Stretching zero-point energy of (Z)-2-fluoroethenol

Consider the 6 bonds of (Z)-2-fluoroethenol (SMILES O/C=C\F), with the dihedral C–C–O–H near 0°, leaving out all other motion: 1 is C–F (1.356 Å, a = 2.05 Å⁻¹); 2 is C–C (1.336 Å, a = 1.86 Å⁻¹); 3 is C–O (1.352 Å, a = 2.06 Å⁻¹); 4 is C–H (1.090 Å, a = 1.91 Å⁻¹); 5 is C–H (1.092 Å, a = 1.9 Å⁻¹); 6 is O–H (0.970 Å, a = 2.34 Å⁻¹). With Δrᵢ a bond's extension and aᵢ its Morse parameter, let xᵢ = aᵢΔrᵢ ∈ ℝ, pᵢ = −i∂/∂xᵢ and yᵢ = 1 − exp(−xᵢ). Wilson's kinetic matrix and B3LYP/def2-SVP force constants, rounded and without couplings under 0.4%, give symmetric matrices g and f. In cm⁻¹, H = p·gp + y·fy, with

p·gp = 9.63p₁² + 9.72p₂² + 10.4p₃² + 66.1p₄² + 65.5p₅² + 97.4p₆² − 5.3p₁p₂ − 4.6p₁p₄ − 6.2p₂p₃ − 5.8p₂p₄ − 5.1p₂p₅ − 4.4p₃p₅ − 3.2p₃p₆,
y·fy = 37900y₁² + 71600y₂² + 42000y₃² + 39900y₄² + 39800y₅² + 36900y₆² + 5900y₁y₂ + 3900y₁y₃ + 2200y₁y₄ − 610y₁y₆ + 6500y₂y₃ + 540y₂y₅ − 550y₂y₆ − 470y₃y₄ + 2300y₃y₅ + 1100y₃y₆.

Bound its lowest eigenvalue E. All claims are about this model, not about experiment.

Bounds, including any figure marked "at least", are rounded outwards (lower ones down, upper ones up); within lower bounds, ε and d·η/2 are rounded up, and the bonds' energies down. The percentages below come from the printed numbers.

Uncoupled, each bond would be a Morse oscillator with energy √(gᵢᵢfᵢᵢ) − gᵢᵢ/4, in all 601.726 + 831.807 + 658.308 + 1607.479 + 1598.215 + 1871.451 = 7168.986. Since |2gᵢⱼpᵢpⱼ| ≤ ε(gᵢᵢpᵢ² + gⱼⱼpⱼ²) for ε = |gᵢⱼ|/√(gᵢᵢgⱼⱼ), and likewise for f, paying for the cross terms leaves the shares (0.634, 0.2, 0.555, 0.793, 0.813, 0.949) of the gᵢᵢ and (0.856, 0.871, 0.842, 0.965, 0.965, 0.971) of the fᵢᵢ. So E ≥ 443.52 + 347.7 + 450.35 + 1407.54 + 1416.8 + 1796.74 = 5862.65, and with one quantum in bond 2 the next level is at least 6555.13.

Completing a square with any vector field F(x) gives p·gp ≥ div F − F·g⁻¹F. Take F = N(y − η) for a matrix N with diagonal d, so that div F = Σdᵢ(1 − yᵢ), and put η = f⁻¹d/2. What remains is a quadratic form, and

E ≥ tr N − d·η/2 whenever f − Nᵀg⁻¹N ⪰ 0.

For N = diag(461.5, 488.8, 481.9, 1486.4, 1492.1, 1860.1) that matrix has the pivots 13300, 38400, 15500, 3210, 1380, 4.35, and E ≥ 6270.8 − 54.12. The choice N = √(gf) makes the matrix vanish. Its trace is half the sum of the harmonic frequencies 1087.0, 1233.9, 1739.4, 3231.1, 3256.5, 3791.3, which before their rounding is at least 7169.57. It has d = (589.22, 808.14, 642.56, 1621.68, 1612.46, 1895.53) and η = (0.00668, 0.00511, 0.00617, 0.0202, 0.0200, 0.0257), whose unrounded values give d·η/2 ≤ 62.88.

From above, take the product of exp(−bᵢ(1 − mᵢ)xᵢ + bᵢyᵢ), with b = (62.73, 85.83, 63.55, 24.57, 24.65, 19.46) and means ⟨y⟩ = m = (0.00685, 0.00528, 0.00637, 0.0202, 0.0201, 0.0257). Its energy is 3553.30 (kinetic) + 3553.64 (variances) + 63.41 (m·fm). Ritz's method multiplies it by polynomials in y. Each distance below is to the best opposite bound, 7106.69 or 7106.90, relative to the anharmonic correction 62.88.

method | bound | distance | time
N diagonal | ≥ 6216.68 | 1420% | 20 ms
N on bonds that meet (20 entries) | ≥ 7089.8 | 27% | 40 ms
N full (36 entries) | ≥ 7106.69 | 0.33% | 20 ms
degree 0 (1 function) | ≤ 7170.4 | 101% | 30 ms
degree 2 (28 functions) | ≤ 7110.1 | 5.4% | 40 ms
degree 4 (210 functions) | ≤ 7107.07 | 0.60% | 50 ms
degree 6 (924 functions) | ≤ 7106.91 | 0.35% | 60 ms
degree 8 (3003 functions) | ≤ 7106.90 | 0.33% | 200 ms

Temple's inequality cannot start, since 6555.13 is 552 below the trial energy. So 7106.69 ≤ E ≤ 7106.90 for (Z)-2-fluoroethenol, and the uncoupled value is too high by at least 62.

Forcing some entries of N to zero, and maximizing its trace again, shows what the 5 kinds of pair with the largest |NᵢⱼNⱼᵢ| are worth; the loss is the fall in the lower bound. Couplings are relative to the geometric mean of the diagonal, and the correlation of the y's is the Ritz state's.

pairs | bonds | in g | in f | correlation | loss
(2,3) | C–C, C–O | −0.308 | 0.059 | −0.188 | 190
(1,2) | C–F, C–C | −0.274 | 0.057 | −0.168 | 160
(2,4) | C–C, C–H | −0.114 | 0 | −0.055 | 120
(2,5) | C–C, C–H | −0.101 | 0.005 | −0.051 | 95
(1,4) | C–F, C–H | −0.091 | 0.028 | −0.056 | 61

For other masses, recalculate the full N, and the Ritz value at degree 8 with b and m adapted to the new g. A deuteron on bond 4 makes g₄₄ = 35.61 and 6676.94 ≤ E ≤ 6677.15. A deuteron on bond 5 makes g₅₅ = 35.33 and 6680.80 ≤ E ≤ 6681.02. A deuteron on bond 6 makes g₆₆ = 51.64 and 6602.18 ≤ E ≤ 6602.38. In this model deuterium therefore prefers bond 6 (O–H), by at least 74 cm⁻¹.

Gaps and ratios use the printed bounds unless stated. Intermediate decimals and uncertified values are each rounded from full precision. The final lower bound is that of the full N, kept to eight decimals.